N-representability conditions beyond T1 and T2: 4 electrons in 5 orbitals of carbonyl ylide with its C1–O and O–C3 bonds stretched to 2.15 Å

Carbonyl ylide (C₂H₄O, SMILES C=[O+][CH2-], with its heavy atoms numbered from the left), with its C1–O and O–C3 bonds stretched from 1.29 to 2.15 Å. We keep 4 electrons in 5 atom-centred combinations of RHF/def2-SVP orbitals, and freeze the other 20. They are 1 = sp(C1), 2 = py(O), 3 = sp(C3), 4 = px(C1), 5 = px(C3).

H = Σ h_pq E_pq + ½ Σ (pq|rs)(E_pq E_rs − δ_qr E_ps), where E_pq = a_p†a_q + b_p†b_q, and a and b annihilate up and down electrons. Our bounds are for this finite model, defined by these rounded integrals, with h_pq = h_qp, (pq|rs) = (qp|rs) = (rs|pq) and all others zero. All energies are in millihartree.
h11 = −1222, h22 = −1322, h33 = −1222, h44 = −1107, h55 = −1107, h12 = 96, h13 = 1, h23 = −96, h45 = −24
(11|11) = 594, (11|22) = 349, (11|33) = 199, (11|44) = 494, (11|55) = 166, (22|22) = 779, (22|33) = 349, (22|44) = 263, (22|55) = 263, (33|33) = 594, (33|44) = 166, (33|55) = 494, (44|44) = 533, (44|55) = 147, (55|55) = 533
(12|12) = 10, (13|13) = 9, (14|14) = 32, (15|15) = 1, (23|23) = 10, (24|24) = 2, (25|25) = 2, (34|34) = 1, (35|35) = 32, (45|45) = 2
(11|12) = 14, (11|13) = −3, (11|23) = 3, (11|45) = 12, (22|12) = 19, (22|13) = 46, (22|23) = −19, (22|45) = 25, (33|12) = −3, (33|13) = −3, (33|23) = −14, (33|45) = 12, (44|12) = 13, (44|13) = −7, (44|23) = 2, (44|45) = 8, (55|12) = −2, (55|13) = −7, (55|23) = −13, (55|45) = 8
(12|13) = 2, (12|23) = 3, (12|45) = 1, (13|23) = −2, (13|45) = 2, (14|15) = 1, (14|25) = 1, (14|34) = −2, (14|35) = 1, (15|35) = −2, (23|45) = −1, (24|25) = 2, (24|35) = −1, (34|35) = 1

We want a narrow window on the energy E of the lowest singlet. What should we reach for if even the three-index conditions T1 and T2 aren't enough? The variational 2-RDM (two-electron reduced density matrix) lower bound, or bootstrap, is a semidefinite program. Its unknowns are the one- and two-body moments (expectation values), and it minimizes ⟨H⟩ under conditions that the true state meets. The moments that it finds, the minimizer, need not be those of any state. They can be taken real, and averaged over spin rotations and the changes of orbitals' signs that leave H unchanged. We start with the sum rules ⟨N⟩ = 4, ⟨E_pq N⟩ = 4⟨E_pq⟩ and ⟨S²⟩ = 0, and with ⟨O†O⟩ ≥ 0 for every O that removes two electrons (the P condition), adds two (Q) or moves one (G). Once we have added the three-index conditions, we set a target for the gap. At each step we try several further conditions, and keep the cheapest that meets the target, or else the cheapest that gains at least nine tenths as much as the best.

For orbital 1, say, α1 = a1†a1, β1 = b1†b1, α1′ = 1 − α1, n1 = E11, q1 = n1 − 1, S1 is its spin, and s1 projects on single occupation. A configuration lists the number of electrons in each orbital. The upper bound comes from a trial state, here the lowest singlet eigenvector, at −3358.501. Its main configurations, with their weights rounded down, are 11011 32.5%, 01111 32.5%, 02011 18.3%, 10111 12.3%, 20011 1.2%, 00211 1.2%. Numbers are computed in floating point unless they are called proved. Proved bounds are rounded outwards. Unproved energies and gains can be off by 1 in their last digit, as we round them so that they add up. Working uses the printed numbers, an expectation value given without working uses the unrounded moments, and a 0 may be a small number rounded.

P, Q and G give −3379.112, which leaves a gap of 20.611. We show a few of the moments, rounded, in units of 10⁻³. We mostly pick ones that differ a lot from the trial state's, or that a test below depends on.
moment | meaning | trial state | minimizer
s1 | sp(C1) singly occupied | 456 | 518
s2 | py(O) singly occupied | 663 | 729
q1q4 | excess electrons in sp(C1) times excess electrons in px(C1) | −6 | −42
S1·S5 | spin correlation of sp(C1) and px(C3) | −71 | −121
S3·S4 | spin correlation of sp(C3) and px(C1) | −71 | −121
E54 | an electron from px(C1) to px(C3) | −228 | −268
E32n3 | an electron from py(O) to sp(C3), times electrons in sp(C3) | 93 | 65
Against the trial state, the minimizer changes the terms of H that move no electrons by −38.30. Among the others, it saves most on moving an electron from px(C1) to px(C3) (−2.26), then an electron from sp(C1) to sp(C3) (−1.36).

Erdahl's T1 condition is ⟨O†O + OO†⟩ ≥ 0 for any sum O of products of three annihilators. The three-body terms cancel. T2 is like T1, but for products of a creator followed by two annihilators. The negative eigenvalues of the whole T1 matrix, over spin orbitals, add up to −225 in those units, with most weight on products of the orbitals 124 (12%), 235 (12%), 123 (9%) and 122 (7%). Those of T2 add up to −1899, led by 4†23 (4%), 5†12 (4%), 1†35 (4%) and 3†14 (4%).

To find the numbered tests, we scan thousands of simple inequalities at the minimizer, and pick a few that it breaks, favouring short ones with a large estimated gain.

(1) X = −q1 − q4, or 2 less the electrons in sp(C1) and px(C1), takes integer values, so X² ≥ X.
⟨X⟩ = ⟨−q1 − q4⟩ = −(−471) − (−41) = 512
⟨X²⟩ = ⟨2 − s1 − s4 + 2 q1q4⟩ = 2000 − 518 − 938 + 2(−42) = 460
⟨½X(X − 1)⟩ = ½(460) − ½(512) = −26, which is impossible. The trial state gives 16.

(2) This tests the amplitude for moving an electron from py(O) to sp(C3) with the T1 operators u = a2b2a3, v = a2a3b3 and w = a1a2b2, writing (u,v) for ⟨u†v + vu†⟩.
(u,u) = ⟨α2β2α3 + α2′β2′α3′⟩ = ⟨1 − α2 − β2 − α3 + α2β2 + α2α3 + β2α3⟩ = 1000 − 512 − 512 − 265 + 147 + 10 + 189 = 57
(v,v) = ⟨α2α3β3 + α2′α3′β3′⟩ = ⟨1 − α2 − α3 − β3 + α2α3 + α2β3 + α3β3⟩ = 1000 − 512 − 265 − 265 + 10 + 189 + 6 = 163
(w,w) = ⟨α1α2β2 + α1′α2′β2′⟩ = ⟨1 − α1 − α2 − β2 + α1α2 + α1β2 + α2β2⟩ = 1000 − 265 − 512 − 512 + 10 + 189 + 147 = 57
(u,v) = ⟨b3†b2 − b3†b2α2 − b3†b2α3⟩ = 297 − 162 − 32 = 103
(u,w) = ⟨−a3†a1 + a3†a1α2 + a3†a1β2⟩ = −(−192) + 10 + (−167) = 35
(v,w) = ⟨−a3†b3†b2a1⟩ = 29
For O = 6u − 3v − 2w, (O,O) = 36(57) + 9(163) + 4(57) − 36(103) − 24(35) + 12(29) = −453, which is impossible. The trial state gives 240.

T2′ extends T2 by letting each of its two squares add its own single annihilators, on any of the same orbitals, to O.
Adding all of T1, which costs 875, leaves 13.977. Adding all of T2′ as well, which costs 10455, leaves 1.007.

Step 1. Together they give −3359.508, which leaves a gap of 1.007. We set a target of 0.05. The unit is now 10⁻⁴.
moment | meaning | trial state | minimizer
q4 | excess electrons in px(C1) | −1 | −83
q5 | excess electrons in px(C3) | −1 | −83
S1·S5 | spin correlation of sp(C1) and px(C3) | −708 | −828
E54 | an electron from px(C1) to px(C3) | −2282 | −2473
E31E54 | electrons from sp(C1) to sp(C3) and from px(C1) to px(C3) | 497 | 367
Against the trial state, the minimizer changes the terms of H that move no electrons by −4.76. Among the others, it saves most on moving an electron from px(C1) to px(C3) (−0.85).

We can ask that a few orbitals have a positive reduced density matrix, with only the electron numbers and spins that the other orbitals can complete. Its higher moments are new unknowns, shared with any other condition on those orbitals.
A condition's cost is its number of Lagrange multipliers: one for an equation or inequality, and r(r + 1)/2 for each spin block with r rows, which makes 1000 for P, Q and G. Its least eigenvalue is that of its matrix at the current minimizer, in the moments' units, with a row for each distinct product of operators. Its gain is the rise in the bound when we add it and solve again. A density matrix has a row for each allowed state. Higher moments are chosen to make the least eigenvalue as large as possible, even where kept conditions share them.
To search for good orbitals for a type and size of condition, we find its least eigenvalue on up to 20 sets, and try those where it is lowest.
condition | cost | least eigenvalue | gain
density matrix of {2,3,5} | 91 | −1.5 | 0.069
density matrix of {1,2,4,5} | 475 | −2.5 | 0.837
density matrix of {1,3,4,5} | 475 | −2.5 | 0.923
density matrix of {2,3,4,5} | 475 | −2.5 | 0.837
density matrices of all triples | 910 | −2.7 | 0.667
We keep the density matrix of {1,3,4,5}, and the gap falls to 0.084.

Step 2. The unit is now 10⁻⁵.
moment | meaning | trial state | minimizer
q4 | excess electrons in px(C1) | −10 | −65
q5 | excess electrons in px(C3) | −10 | −65
s4 | px(C1) singly occupied | 98335 | 98186
E54 | an electron from px(C1) to px(C3) | −22823 | −23153
E41² | a pair from sp(C1) to px(C1) | −122 | −196

The Brillouin conditions are ⟨[H, E_pq]⟩ = 0, which holds in any eigenstate.
condition | cost | least eigenvalue | gain
Brillouin conditions | 10 | – | 0.000
density matrix of {1,2,3} | 91 | −0.30 | 0.006
density matrix of {1,2,3,4} | 475 | −0.62 | 0.078
density matrix of {1,2,4,5} | 475 | −1.5 | 0.039
density matrix of {2,3,4,5} | 475 | −1.5 | 0.039
We keep the density matrix of {1,2,3,4}, and the gap falls to 0.006.

These two additions cost 950, and meet the target. Leaving out each addition in turn would lose 0.438 and 0.078. With our additions but without T2′, the gap would be 0.194.

For the conditions that we kept, the Lagrange multipliers write H as a constant plus terms with nonnegative expectation values (a sum-of-squares certificate, too long to print). Rounding them and the trial state, checking in exact arithmetic and rounding the result outwards proves −3358.508 ≤ E ≤ −3358.501.
Evaluating the certificate in the trial state shows where the remaining gap is, rounded so as to add up: 0.001 in P and 0.005 in all of T2′. The other conditions have under 0.001 each.